The one-dimensional soft-Coulomb model of [Li–H–H]⁺

Four electrons on a continuous line repel by w(r) = 1/√(r² + 1), in atomic units. Fixed nuclei of charges 3, 1 and 1 at x = −2.75, 0.25 and 2.75 attract each with v(x) = −3/√((x + 2.75)² + 1) − 1/√((x − 0.25)² + 1) − 1/√((x − 2.75)² + 1). E is the lowest singlet, and E′ the lowest triplet. Nuclear repulsion is not included.

Bounds, including those on v and orbital energies, are rounded outwards (lower ones down, upper ones up). Gaps come from the printed numbers.

Cutting the line at ±13 with Neumann conditions can only lower E, and v ≥ −0.430 outside. With one, two, three or four electrons out there, their repulsion dropped and the rest bounded as below, the energy is at least −6.349 − 0.430 = −6.779, −4.972 − 2 × 0.430 = −5.832, −2.862 − 3 × 0.430 = −4.152 or −4 × 0.430 = −1.720. So a lower bound for |x| < 13 holds on the whole line, up to −6.779.

At the nuclei, v(−2.75) = −3 − 1/√10 − 1/√31.25 = −3.495, v(0.25) = −3/√10 − 1 − 1/√7.25 = −2.320 and v(2.75) = −3/√31.25 − 1/√7.25 − 1 = −1.908. Inside the cuts, orbitals 1 to 5 have energies of at least −2.862, −2.113, −1.770, −1.472, −1.141. Dropping w gives E ≥ −2 × 2.862 − 2 × 2.113 = −9.950.

A preliminary trial state gives E ≤ −7.17. Bazley's inequality w ≥ P[P(w + c)⁻¹P]⁻¹P − c holds for any projection P and shift c > 0. If P keeps the orbital products with energy under the cutoff −7.17 + 6c, all others stay at or above −7.17, and a finite matrix gives the bound. Projected singly, the pairs in the orbitals (1,1,2,2), even or odd under exchange, would trade means for harmonic means:
pair | number | ⟨w⟩ | 1/⟨1/(w + 0.02)⟩ − 0.02
(1,1) even | 1 | 0.779 | 0.721
(1,2) odd | 3 | 0.490 − 0.060 ≈ 0.430 | 0.376
(1,2) even | 1 | 0.490 + 0.060 ≈ 0.550 | 0.441
(2,2) even | 1 | 0.592 | 0.461
First order is about −9.950 + 0.779 + 3 × 0.430 + 0.550 + 0.592 ≈ −6.739. The cutoff −7.05 keeps 101 singlets and gives −7.200. The best trial state's main configurations in the first eight orbitals have these uncertified weights.
orbitals | energy | in that matrix's lowest state | in the best trial state
(1,1,2,3) | −2 × 2.862 − 2.113 − 1.770 = −9.607 | 0.3585 | 0.3589
(1,1,2,2) | −2 × 2.862 − 2 × 2.113 = −9.950 | 0.3461 | 0.3438
(1,1,2,4) | −2 × 2.862 − 2.113 − 1.472 = −9.309 | 0.2096 | 0.2074
(1,2,2,3) | −2.862 − 2 × 2.113 − 1.770 = −8.858 | 0.0162 | 0.0156
(1,1,3,3) | −2 × 2.862 − 2 × 1.770 = −9.264 | 0.0127 | 0.0133
(1,1,2,5) | −2 × 2.862 − 2.113 − 1.141 = −8.978 | 0.0138 | 0.0133
(1,1,3,4) | −2 × 2.862 − 1.770 − 1.472 = −8.966 | 0.0094 | 0.0097
all others | – | 0.0337 | 0.0380

Rayleigh–Ritz with walls at ±13 gives upper bounds, and gaps are relative to w's effect, 2.77.
c | cutoff | Neumann states | lower | upper | gap | time
0.02 | −7.05 | 101 | −7.200 | −7.179 | 0.76% | 80 ms
0.15 | −6.27 | 244 | −7.1896 | −7.1804 | 0.33% | 0.13 s
0.3 | −5.37 | 599 | −7.1853 | −7.1812 | 0.15% | 0.45 s
So −7.1853 ≤ E ≤ −7.1812. Removing electrons in turn (the least spin is lowest, by Lieb–Mattis) leaves [Li–H–H]²⁺ in [−6.3474, −6.3458], costing 0.8338 to 0.8395, then [Li–H–H]³⁺ in [−4.97128, −4.97125], costing 1.37452 to 1.37615, then [Li–H–H]⁴⁺ in [−2.86184, −2.86183], costing 2.10941 to 2.10945.

The same method encloses the other state.
state | bound without w (inside the cuts) | main orbitals and weight | lower | upper | minus E
lowest triplet | −9.607 | (1,1,2,3), 49% | −7.0656 | −7.0611 | [0.1156, 0.1242]

Moving the three nuclei gives:
spacings | nuclear repulsion | that plus E | E′ − E
2, 1.5 | w(1.5) + 3w(2) + 3w(3.5) = 2.7205 | [−5.2871, −5.2825] | [0.2816, 0.2914]
2.5, 2 | w(2) + 3w(2.5) + 3w(4.5) = 2.2122 | [−5.3369, −5.3327] | [0.1878, 0.1999]
3, 2.5 | w(2.5) + 3w(3) + 3w(5.5) = 1.85673 | [−5.3286, −5.3244] | [0.1156, 0.1242]
3.5, 3 | w(3) + 3w(3.5) + 3w(6.5) = 1.5966 | [−5.3078, −5.3009] | [0.0608, 0.0754]
4.5, 4 | w(4) + 3w(4.5) + 3w(8.5) = 1.2439 | [−5.2702, −5.2625] | [0.0102, 0.0259]
So along this path the total has a local minimum between (2, 1.5) and (3, 2.5).